Choosing moments to bound the energy of resorcinol in the Pariser–Parr–Pople model

The molecule is C₆H₆O₂, with the SMILES Oc1cccc(O)c1. Its eight heavy atoms, numbered in that order, have one π orbital each, and the eight bonds are 1–2–…–7, 2–8 and 6–8. The Hamiltonian is H = −t Σ hᵢⱼ + Σ εᵢnᵢ + U Σ nᵢ↑nᵢ↓ + Σ Vᵢⱼ(nᵢ − zᵢ)(nⱼ − zⱼ), where hᵢⱼ = Σσ (c†ᵢσ cⱼσ + h.c.) hops along a bond. Here t = 2.4 eV and U = 8 eV. The site energy εᵢ is −10 eV on oxygens 1 and 7, and 0 elsewhere. The core charge zᵢ is 2 on atoms 1 and 7, and 1 elsewhere. The geometry is idealized as flat, with bonds of 1.4 Å, regular rings and radial bonds from the rings. The last sum has each pair of atoms once. At r Å apart, Vᵢⱼ is the screened form U/(2√(1 + 0.6117r²)) rounded to 0.01 eV, which at the shortest distances gives 2.70 eV at 1.40 Å, 1.87 eV at 2.42 Å and 1.66 eV at 2.80 Å.

E₀ is the lowest energy of this finite lattice model with 10 π electrons. Which of nine families of constraints raise a lower bound on it most?

Bounds are rounded outwards (lower ones down, upper ones up), and in the table of candidates, shares between 1.5% and 2% are rounded down. Unless stated otherwise, gaps and percentages come from the printed numbers.

The Hückel levels are −10.643, −10.574, −4.496, −2.271, −2.064, 2.475, 2.639 and 4.935 eV, so 10 free electrons close a shell below a gap of 4.539 eV, at a total of −60.10 eV. With the interaction, the best determinant found gives E₀ ≤ −36.463 eV, and a Lanczos vector of spin 0 over 3136 determinants gives E₀ ≤ −37.642 eV. Their difference, 1.179 eV, serves as the correlation energy.

A ground state makes the matrix ⟨A†B⟩ positive semidefinite for A, B in any list of operators, and has ⟨A†(Σnᵢ − 10)⟩ = 0, so the least ⟨H⟩ under these conditions is a lower bound. The first list has 1, cᵢσ, nᵢ, nᵢ↑nᵢ↓, cᵢ↑cᵢ↓, the spins Sᵢ and their adjoints. Averaging over spin rotations and the symmetry (1↔7, 2↔6, 3↔5) leaves 119 unknown moments, and the bound is −44.282 eV. No state has the optimal moments found. They make atom 8 empty, single and double with probabilities p₀ = 0.000, p₁ = 0.994 and p₂ = 0.006, for which Cauchy–Schwarz limits √(⟨h₂₈⟩² + ⟨h₆₈⟩²) to √(8p₁)(√p₀ + √p₂) = 0.22, yet they have √(1.306² + 1.306²) = 1.85.

At atom 2 the equations of motion are
  [c₂↑, H] = −2.4c₁↑ − 2.4c₃↑ − 2.4c₈↑ + 8n₂↓c₂↑ + φc₂↑,
  [n₂↓c₂↑, H] = 8n₂↓c₂↑ + φn₂↓c₂↑ − 2.4(n₂↓c₁↑ − S⁻₂c₁↓ + c†₁↓c₂↑c₂↓) − 2.4(n₂↓c₃↑ − S⁻₂c₃↓ + c†₃↓c₂↑c₂↓) − 2.4(n₂↓c₈↑ − S⁻₂c₈↓ + c†₈↓c₂↑c₂↓),
where φ = 2.7(n₁ − 2) + 2.7(n₃ − 1) + 2.7(n₈ − 1) + 1.87(n₄ − 1) + … is the potential of the other atoms.
They suggest some of these nine candidates, each taken together with adjoints, spin-rotated images and i ↔ j:
- Hubbard operators: nᵢ↓cᵢ↑ on the 8 atoms
- bond hops: c†ᵢσ cⱼσ′ on the 8 bonds
- spin-dressed electrons: Sᶻᵢcⱼ↑ + S⁻ᵢcⱼ↓ on the 8 bonds
- charge-dressed electrons: nᵢcⱼ↑ on the 8 bonds
- electron triples: cᵢ↑cᵢ↓cⱼ↑ on the 8 bonds
- assisted hops: Σσ (nᵢ,−σ − ½)c†ᵢσ cⱼσ on the 8 bonds
- distant charge dressings: nᵢcₖ↑ on the 10 pairs i, k two bonds apart
- distant pair dressings: c†ₖ↓cᵢ↑cᵢ↓ on the 10 pairs i, k two bonds apart
- two-site density matrices: ρ ⪰ 0 on the 8 bonds

Each round tries every candidate left. The table gives the share of the remaining gap that it closes, and the best is kept. A row ends when its family is kept. We stop after six rounds. Figures for sets whose bounds aren't printed use unrounded values.

candidate | round 1 | round 2 | round 3 | round 4 | round 5 | round 6
Hubbard operators | 81% | 28%
bond hops | 85%
spin-dressed electrons | 0% | 25% | 41%
charge-dressed electrons | 49% | 4% | 34% | 34%
electron triples | <0.1% | <0.1% | 0.2% | 1% | 0% | 0%
assisted hops | 36% | 20% | 22% | 10% | 6% | 2%
distant charge dressings | 2% | 0% | 4% | 12% | 40%
distant pair dressings | 1.7% | 0% | 3% | 6% | 17% | 33%
two-site density matrices | 26% | 1% | 1.6% | 12% | 4% | 0.3%

round | added | moments | largest block | seconds for the kept set | E₀ ≥ | gap/correlation energy
1 | bond hops | 257 | 18 | 0.3 | −38.644 | 85%
2 | Hubbard operators | 294 | 18 | 0.3 | −38.361 | 61%
3 | spin-dressed electrons | 430 | 18 | 0.5 | −38.067 | 36%
4 | charge-dressed electrons | 642 | 26 | 1.3 | −37.922 | 24%
5 | distant charge dressings | 983 | 36 | 3.3 | −37.810 | 14%
6 | distant pair dressings | 1465 | 46 | 6.8 | −37.755 | 9.6%

The spin-dressed electrons work together with the bond hops: they raise the bound by under 0.001 eV in round 1, but by 0.251 eV in round 2. Once the bond hops are in, the gain from Hubbard operators falls from 5.358 eV to 0.283 eV. Leaving one family out of the final set multiplies its gap by 1.03 (bond hops), 3.8 (Hubbard operators), 2.8 (spin-dressed electrons), 3.1 (charge-dressed electrons), 2.1 (distant charge dressings) and 1.49 (distant pair dressings).

Here are some uncertified moments of the optima found, beside the symmetry-averaged trial state's. Some spin correlations are left out.

moment | round 1 | round 2 | round 6 | trial state
⟨n₁⟩ | 1.909 | 1.923 | 1.925 | 1.927
⟨n₂⟩ | 0.988 | 0.989 | 0.989 | 0.986
⟨n₃⟩ | 1.052 | 1.046 | 1.049 | 1.050
⟨n₄⟩ | 1.030 | 1.018 | 1.009 | 1.008
⟨n₈⟩ | 1.073 | 1.064 | 1.065 | 1.066
⟨n₁↑n₁↓⟩ | 0.909 | 0.924 | 0.926 | 0.927
⟨n₂↑n₂↓⟩ | 0.154 | 0.152 | 0.171 | 0.176
⟨n₃↑n₃↓⟩ | 0.174 | 0.174 | 0.191 | 0.199
⟨n₄↑n₄↓⟩ | 0.162 | 0.159 | 0.170 | 0.177
⟨n₈↑n₈↓⟩ | 0.187 | 0.184 | 0.200 | 0.208
⟨h₁₂⟩ | 0.600 | 0.552 | 0.542 | 0.540
⟨h₂₃⟩ | 1.206 | 1.182 | 1.188 | 1.197
⟨h₂₈⟩ | 1.221 | 1.194 | 1.199 | 1.209
⟨h₃₄⟩ | 1.245 | 1.233 | 1.236 | 1.246
⟨S₁·S₂⟩ | – | – | −0.024 | −0.025
⟨S₂·S₃⟩ | – | – | −0.239 | −0.229
⟨S₂·S₈⟩ | – | – | −0.244 | −0.234
⟨S₃·S₄⟩ | – | – | −0.261 | −0.253

The mean occupations per one-electron orbital, each rounded on its own, are:

level | round 1 | round 2 | round 6 | trial state
−10.643 | 1.979 | 1.993 | 1.992 | 1.993
−10.574 | 1.988 | 1.990 | 1.990 | 1.990
−4.496 | 1.899 | 1.970 | 1.956 | 1.956
−2.271 | 1.975 | 1.884 | 1.900 | 1.915
−2.064 | 1.983 | 1.876 | 1.901 | 1.917
2.475 | 0.067 | 0.128 | 0.107 | 0.091
2.639 | 0.083 | 0.119 | 0.105 | 0.091
4.935 | 0.026 | 0.039 | 0.048 | 0.048

With the multipliers checked in interval arithmetic, the families kept give −37.755 ≤ E₀ ≤ −37.642 eV.